The 3dσ level of ClC²²⁺ at R = 0.5 bohr

An electron in ℝ³ has H = −½Δ − 17/r_A − 6/r_B in atomic units, with A and B fixed 0.5 apart. In ξ = (r_A+r_B)/0.5 and η = (r_B−r_A)/0.5, 3dσ has axial angular momentum m = 0, no node in ξ and 2 nodes in η. We enclose the 3dσ eigenvalue E.

Bounds are rounded outwards (lower ones down, upper ones up). Gaps and percentages come from the printed numbers, unless stated otherwise.

At R = 0 the level is the 3d state of charge 23, at −529/18. 1sσ, 2pσ and 3dσ never cross, so at large R they end at −289/2 (n = 1 on A), −289/8 (n = 2 on A) and −18 (n = 1 on B), 3dσ with parabolic numbers n₁ = 0, n₂ = 0.

With E = −8p², 2r_Ar_B(H−E) splits into
X = −∂(ξ²−1)∂ + p²(ξ²−1) − 11.5ξ on ξ > 1 and Y = −∂(1−η²)∂ + p²(1−η²) − 5.5η on |η| < 1.
Let α be X's lowest eigenvalue, and β Y's third. Both grow with p, and they cancel at the p of 3dσ. So any p and λ with α ≥ λ ≥ −β prove E ≥ −8p², and the reverse inequalities prove the reverse.

For a lower bound take p = 2.24 and λ = −8.92, and put ν = 11.5/2p = 575/224 and x = 4.48(ξ−1). Expand in Laguerre functions, f = e^(−x/2) Σ cₖLₖ(x). X is the diagonal 8.96(k+1/2) − ν(ν−1) − 11.5, plus D†D with D = x d/dx + x/2 − 351/224. D†D is a sum of squares that link neighbouring k. Dropping the squares that reach k ≥ 2 can only lower X + 8.92. It leaves a diagonal tail ≥ 15.7 and this form, exact in the proof and rounded here:
−2.122c₀² + 6.838c₁² + (1.567c₀ + c₁)².
Gaussian elimination, here and below on the exact form, gives the pivots 0.333 (c₀), 0.465 (c₁). Each negative one counts an eigenvalue under λ, and with no negative pivot, α ≥ −8.92.

On series Σ (2l+1)uₗPₗ(η) of Legendre polynomials, Y − 8.92 has the form Σ [(2l+1)(l²+l−14.42)uₗ² + 5.5(l+1)(uₗ−uₗ₊₁)² + 5.0176(l+1)(l+2)(uₗ−uₗ₊₂)²/(2l+3)]. Dropping the squares that reach l ≥ 6 leaves a tail ≥ 27.58 and this symmetric 6×6 band matrix:
l | diagonal | to l+1 | to l+2 | pivot
0 | −5.575 | −5.5 | −3.345 | −5.57
1 | −14.74 | −11 | −6.021 | −9.31
2 | −2.653 | −16.5 | −8.602 | 5.72
3 | 38.73 | −22 | −11.15 | 19.4
4 | 108.3 | −27.5 | – | 15.7
5 | 210.0 | – | – | 44.2
With 2 negative pivots, β ≥ 8.92 and E ≥ −8(2.24)² ≥ −40.15.

For an upper bound keep every square, but set the coefficients with k ≥ 2 or l ≥ 6 to zero, which can only raise α and β. At p = 2.22, λ = −8.95 and ν = 575/222, X + 8.95 gives
−2.228c₀² + 6.652c₁² + (1.590c₀ + c₁)² + (0.5901c₁)²,
which is about −0.40 at (c₀, c₁) = (5, −1), so α < −8.95. Y − 8.95 gives Σ [(2l+1)(l²+l−14.45)uₗ² + 5.5(l+1)(uₗ−uₗ₊₁)² + 4.9284(l+1)(l+2)(uₗ−uₗ₊₂)²/(2l+3)]:
l | diagonal | to l+1 | to l+2 | pivot
0 | −5.664 | −5.5 | −3.286 | −5.66
1 | −14.94 | −11 | −5.914 | −9.60
2 | −3.016 | −16.5 | −8.449 | 5.25
3 | 38.22 | −22 | −10.95 | 15.8
4 | 121.3 | −27.5 | – | 2.47
5 | 258.4 | – | – | −1009
With 3 negative pivots, β < 8.95 and E < −39.42.

Keeping N Laguerre and L Legendre terms, and tuning p, gives these bounds on E. The spreads are the distances between the two bounds on α, and on β, at the true p.
N | L | α spread | β spread | lower | upper | gap/(−E) | time
0 | 0 | – | – | −244 | none | – | 7 ms
2 | 4 | 0.01 | 1 | −46.3 | −38.1 | 21% | 8 ms
2 | 6 | 0.01 | 0.04 | −39.97 | −39.64 | 0.83% | 8 ms
3 | 8 | 2×10⁻⁵ | 9×10⁻⁵ | −39.67069 | −39.66996 | 0.0018% | 9 ms
4 | 10 | 3×10⁻⁷ | 6×10⁻⁸ | −39.6700220 | −39.6700194 | 6.6×10⁻⁶% | 7 ms
The first row, with no squares, solves 2p + 5.75/p − 33.0625/p² = 11. With long cuts but one whole group of squares omitted, the bound is −77.2 without 5.5(1−η) (95% too low), −67.2 without p²(1−η²) (69% too low) and −50.0 without D†D (26% too low).

Uncertified, the eigenfunctions of X and Y for 3dσ have ⟨ξ⟩ = 1.329, ⟨ξ²⟩ = 1.865, ⟨η⟩ = −0.257 and ⟨η²⟩ = 0.568. So ⟨1/r_A⟩ = 4(1.329 − 0.257)/(1.865 − 0.568) = 3.31, ⟨1/r_B⟩ = 4(1.329 + 0.257)/(1.865 − 0.568) = 4.89. Their unrounded values give ⟨−½Δ⟩ = 45.9 and, by the virial theorem, dE/dR = −12.

Changing the number of η nodes from 2, cuts that reach a gap of 0.01% before rounding give:
level | ξ, η nodes | p | N | L | E
1sσ | 0, 0 | 4.4 | 2 | 9 | [−156.53, −156.51]
2pσ | 0, 1 | 2.7 | 2 | 8 | [−56.902, −56.898]
3dσ | 0, 2 | 2.2 | 3 | 8 | [−39.671, −39.669]
4fσ | 0, 3 | 1.5 | 4 | 8 | [−18.435, −18.433]
5gσ | 0, 4 | 1.2 | 5 | 8 | [−10.925, −10.923]